Temple's inequality for a quadratic-plus-quartic potential in four dimensions

(a) A particle in four dimensions has H = −∇² + V with V = r⁴/2 + r² (ħ²/2m = 1). E₀ is its lowest energy with angular momentum ℓ = 2. Enclose E₀ from the mean and variance of H in simple states, with a proved bound on the next level.
(b) As in (a), with V = r⁴ + r².

Bounds are rounded outwards (lower ones down, upper ones up), ρ is rounded down, and energy variances are rounded up. Gaps and percentages come from the rounded numbers as printed.

(a) Writing ψ = r²Yf(r), with Y a spherical harmonic, makes f a radial function in 8 dimensions, with ∇²f = f″ + 7f′/r and weight r⁷.

Let E₁ be the next level in this sector. The harmonic potential V₀ = 4r² has levels eₙ = 2(4n + 8). Since
  V − V₀ + 9/2 = r⁴/2 − 3r² + 9/2 = (1/2)(r² − 3)² ≥ 0
min–max gives E₁ ≥ 24 − 9/2 = 39/2.

If E₁ ≥ ρ, then (H − E₀)(H − ρ) ≥ 0, so a state of mean energy η < ρ and variance σ² gives Temple's bounds η − σ²/(ρ − η) ≤ E₀ ≤ η. Take ρ = 39/2.

For f = φ = e^(−r²), (H − 16)f = (r⁴/2 − 3r²)φ. Averaging over the normalized φ², ⟨rⁿ⁺²⟩/⟨rⁿ⟩ = (n + 8)/4, so ⟨r²⟩ = 2, ⟨r⁴⟩ = 5, ⟨r⁶⟩ = 15 and ⟨r⁸⟩ = 105/2. Then
  (f, (H − 16)f) = ⟨r⁴/2 − 3r²⟩ = 5/2 − 6 = −7/2
  ‖(H − 16)f‖² = ⟨r⁸/4 − 3r⁶ + 9r⁴⟩ = 105/8 − 45 + 45 = 105/8
so η = 16 − 7/2 = 25/2 and σ² = 105/8 − (7/2)² = 7/8. Thus E₀ ≥ 25/2 − (7/8)/(39/2 − 25/2) = 99/8 = 12.375.

So 12.375 ≤ E₀ ≤ 12.500, a gap of 1.0% of the height above the bottom of the well. Numerically (uncertified) E₀ ≈ 12.4345. On the same scale the lower bound misses it by 0.48%, and the upper by 0.53%. By Eckart's inequality this state has a squared overlap of at least (ρ − η)/(ρ − E₀) ≥ 7/(39/2 − 12.375) ≥ 0.982 with the true one.

(b) The harmonic potential V₀ = 25r²/4 has levels eₙ = (5/2)(4n + 8). Since
  V − V₀ + 441/64 = r⁴ − 21r²/4 + 441/64 = (r² − 21/8)² ≥ 0
min–max gives E₁ ≥ 30 − 441/64 = 1479/64.

Take ρ = 23.

For f = φ = e^(−7r²/6), (H − 56/3)f = (r⁴ − 40r²/9)φ. Averaging over the normalized φ², ⟨rⁿ⁺²⟩/⟨rⁿ⟩ = 3(n + 8)/14, so ⟨r²⟩ = 12/7, ⟨r⁴⟩ = 180/49, ⟨r⁶⟩ = 3240/343 and ⟨r⁸⟩ = 9720/343. Then
  (f, (H − 56/3)f) = ⟨r⁴ − 40r²/9⟩ = 180/49 − 160/21 = −580/147
  ‖(H − 56/3)f‖² = ⟨r⁸ − 80r⁶/9 + 1600r⁴/81⟩ = 9720/343 − 28800/343 + 32000/441 = 52280/3087
so η = 56/3 − 580/147 = 2164/147 and σ² = 52280/3087 − (580/147)² < 1.37. Thus E₀ ≥ 2164/147 − 1.37/(23 − 2164/147) > 14.555.

For f = (1 + r²)φ with φ = e^(−3r²/2), (H − 15)f = (r⁶ − 7r⁴ + 13r² − 7)φ. Averaging over the normalized φ², ⟨rⁿ⁺²⟩/⟨rⁿ⟩ = (n + 8)/6, so ⟨r²⟩ = 4/3, ⟨r⁴⟩ = 20/9, ⟨r⁶⟩ = 40/9, ⟨r⁸⟩ = 280/27, ⟨r¹⁰⟩ = 2240/81 and ⟨r¹²⟩ = 2240/27. Then
  ‖f‖² = ⟨r⁴ + 2r² + 1⟩ = 20/9 + 8/3 + 1 = 53/9
  (f, (H − 15)f) = ⟨r⁸ − 6r⁶ + 6r⁴ + 6r² − 7⟩ = 280/27 − 80/3 + 40/3 + 8 − 7 = −53/27
  ‖(H − 15)f‖² = ⟨r¹² − 14r¹⁰ + 75r⁸ − 196r⁶ + 267r⁴ − 182r² + 49⟩ = 2240/27 − 31360/81 + 7000/9 − 7840/9 + 1780/3 − 728/3 + 49 = 173/81
so η = 15 + (−53/27)/(53/9) = 44/3 and σ² = (173/81)/(53/9) − (1/3)² = 40/159. Thus E₀ ≥ 44/3 − (40/159)/(23 − 44/3) = 11636/795 > 14.636.

So 14.636 ≤ E₀ ≤ 14.667, a gap of 0.21% of the height above the bottom of the well. Numerically (uncertified) E₀ ≈ 14.6585. On the same scale the lower bounds 14.555 and 14.636 miss it by 0.71% and 0.15%, and the upper bounds 14.722 and 14.667 by 0.43% and 0.058%. By Eckart's inequality the last state has a squared overlap of at least (ρ − η)/(ρ − E₀) ≥ (25/3)/(23 − 14.636) ≥ 0.9963 with the true one.